A one-dimensional cluster A₃B₃ with contact forces

The real line holds three bosons A of mass 1 and three bosons B of mass 2. H = Σpᵢ²/2mᵢ + Σgᵢⱼδ(xᵢ − xⱼ) over 15 pairs (ħ = 1), where g(AA) = −4, g(AB) = −1 and g(BB) = −4. Is A₃B₃ stable, and where is the bottom E of its spectrum?

Decimal bounds, including those on the margin of stability, are rounded outwards (lower ones down, upper ones up). Percentages come from the printed bounds.

A pair of reduced mass μ has the cusp exp(−κ|x|), with κ = −μg: κ(AA) = 4 × 1/2 = 2, κ(AB) = 1 × 2/3 = 2/3 and κ(BB) = 4 × 1 = 4. So A₂ is bound at −½ × 2 × 4 = −4, AB is bound at −½ × 2/3 × 1 = −1/3 and B₂ is bound at −½ × 4 × 4 = −8.

Hall–Post: the internal kinetic energy is the sum of the pairs' relative ones with weights (mᵢ + mⱼ)/9, and each weight divides that pair's energy. That gives E ≥ −3 × 4/(2/9) − 9 × (1/3)/(1/3) − 3 × 8/(4/9) = −117.

Barta: E is at least the least Hψ/ψ of any positive ψ. The product ψ of the 15 cusps cancels every δ, and decays in each gap at the rate a = Σκ of the pairs spanning it. With vᵢ = −∂ᵢ ln ψ/mᵢ, the ten orderings up to reflection have
ordering | a | v | Hψ/ψ = −Σ½mv² | probability, rounded to sum to 1
AAABBB | 6, 8, 6, 12, 10 | −6, −2, 2, −3, 1, 5 | −57 | 0.3002
AABABB | 6, 8, 46/3, 12, 10 | −6, −2, −11/3, 10/3, 1, 5 | −65 | 0.1174
AABBAB | 6, 8, 46/3, 44/3, 10 | −6, −2, −11/3, 1/3, 14/3, 5 | −625/9 | 0.0961
AABBBA | 6, 8, 46/3, 44/3, 6 | −6, −2, −11/3, 1/3, 13/3, 6 | −211/3 | 0.1602
ABAABB | 6, 44/3, 46/3, 12, 10 | −6, −13/3, −2/3, 10/3, 1, 5 | −617/9 | 0.0641
ABABAB | 6, 44/3, 46/3, 44/3, 10 | −6, −13/3, −2/3, 1/3, 14/3, 5 | −73 | 0.0524
ABABBA | 6, 44/3, 46/3, 44/3, 6 | −6, −13/3, −2/3, 1/3, 13/3, 6 | −665/9 | 0.0874
ABBAAB | 6, 44/3, 46/3, 44/3, 10 | −6, −13/3, −1/3, 2/3, 14/3, 5 | −73 | 0.0524
BAAABB | 10, 44/3, 46/3, 12, 10 | −5, −14/3, −2/3, 10/3, 1, 5 | −203/3 | 0.0384
BAABAB | 10, 44/3, 46/3, 44/3, 10 | −5, −14/3, −2/3, 1/3, 14/3, 5 | −649/9 | 0.0314
The least value, in ABABBA, proves E ≥ −665/9 ≥ −73.8889. The probabilities go as 1/Πa, and averaging with their unrounded values gives E ≤ −4029/61 ≤ −66.0491.

The v need not be a gradient. Squaring ∂ᵢ + mᵢvᵢ proves E ≥ −max Σ½mv² whenever the separation speeds of two neighbours, before and after their exchange, add up to at least −2g: 8 for AA, 2 for AB and 8 for BB. The optimum rounds to this, with v reversed and negated in mirror images.
ordering | v | Σ½mv²
AAABBB | −6.9, −2.9, 1.1, −2.55, 1.45, 5.45 | 66.9225
AABABB | −6.51, −2.51, −3.23, 2.42, 1.26, 5.26 | 66.9564
AABBAB | −6.31, −2.31, −3.33, 0.67, 3.83, 5.05 | 66.95085
AABBBA | −6.05, −2.05, −3.52, 0.48, 4.48, 5.26 | 66.9275
ABAABB | −6.11, −3.99, −1.27, 2.73, 1.15, 5.15 | 66.96405
ABABAB | −5.88, −4.03, −1.01, 0.51, 4.09, 4.93 | 66.9672
ABABBA | −5.61, −4.17, −0.7, 0.3, 4.3, 5.46 | 66.85575
ABBAAB | −5.72, −4.16, −0.16, 0.32, 4.32, 4.88 | 66.8872
BAAABB | −4.78, −4.9, −0.9, 3.1, 1.07, 5.07 | 66.9132
BAABAB | −4.78, −4.63, −0.63, 0.37, 4.4, 4.84 | 67.0078
In AABBBA, for instance, AA has 2 × 4 = 8, AB has −1.47 + 3.47 = 2 with ABABBA, BB has 2 × 4 = 8 and BA has 0.78 + 1.22 = 2 with AABBAB. Hence E ≥ −67.0078.

For an upper bound, let the rate in a gap depend freely on the two groups that it separates: a = 6.1 for A–A₂B₃, 10.3 for B–A₃B₂, 8.6 for A₂–AB₃, 14.5 for AB–A₂B₂, 12.8 for B₂–A₃B, 7.6 for A₃–B₃ and 15.4 for A₂B–AB₂.
ordering | probability | v | Σ½mv² | contacts Σga
AAABBB | 0.2360 | −6.1, −2.5, 1, −2.6, 1.25, 5.15 | 57.08 | −24.4 − 34.4 − 7.6 − 51.2 − 41.2 = −158.8
AABABB | 0.1165 | −6.1, −2.5, −3.4, 2.6, 1.25, 5.15 | 64.76 | −24.4 − 8.6 − 15.4 − 12.8 − 41.2 = −102.4
AABBAB | 0.1028 | −6.1, −2.5, −3.4, 0.45, 4.2, 5.15 | 68.84 | −24.4 − 8.6 − 61.6 − 14.5 − 10.3 = −119.4
AABBBA | 0.1736 | −6.1, −2.5, −3.4, 0.45, 4.2, 6.1 | 69.74 | −24.4 − 8.6 − 61.6 − 58 − 6.1 = −158.7
ABAABB | 0.0691 | −6.1, −4.2, −0.9, 2.6, 1.25, 5.15 | 68.12 | −6.1 − 14.5 − 61.6 − 12.8 − 41.2 = −136.2
ABABAB | 0.0610 | −6.1, −4.2, −0.9, 0.45, 4.2, 5.15 | 72.20 | −6.1 − 14.5 − 15.4 − 14.5 − 10.3 = −60.8
ABABBA | 0.1030 | −6.1, −4.2, −0.9, 0.45, 4.2, 6.1 | 73.10 | −6.1 − 14.5 − 15.4 − 58 − 6.1 = −100.1
ABBAAB | 0.0610 | −6.1, −4.2, −0.45, 0.9, 4.2, 5.15 | 72.20 | −6.1 − 58 − 15.4 − 58 − 10.3 = −147.8
BAAABB | 0.0409 | −5.15, −4.2, −0.9, 2.6, 1.25, 5.15 | 67.21 | −10.3 − 58 − 61.6 − 12.8 − 41.2 = −183.9
BAABAB | 0.0361 | −5.15, −4.2, −0.9, 0.45, 4.2, 5.15 | 71.29 | −10.3 − 58 − 15.4 − 14.5 − 10.3 = −108.5
The unrounded entries give E ≤ −66.5569, and sums of 3, 8 and 24 such functions, which lack in–out correlation between identical particles, give −66.5986, −66.6502 and −66.6772 (1.3 s).

Against E ≤ −66.6772, relative gaps are 75% for Hall–Post, 11% for Barta and 0.38% for the unrounded v, whose bound is −66.9288 (40 ms). Uncertified, the optimum's multipliers (and the trial state) give probability 0.194 (0.223) to AAABBB, 0.197 (0.181) to AABBBA and 0.109 (0.115) to AABABB, the trial state's three likeliest orderings, while ⟨δ⟩ is 3.23 (3.20) for AA, 3.01 (3.00) for AB and 5.67 (5.66) for BB.

The same bound on the fragments gives thresholds of −48 for A₃ + B₃, at least −45.4638 for A + A₂B₃, at least −39.0546 for A₂ + AB₃, at least −33.7746 for B + A₃B₂, at least −27.2309 for B₂ + A₃B, at least −16.9963 for AB + A₂B₂ and at least −14.7545 for A₂B + AB₂. So A₃B₃ is stable, by at least 18.6772 and at most 18.9288, against A₃ + B₃.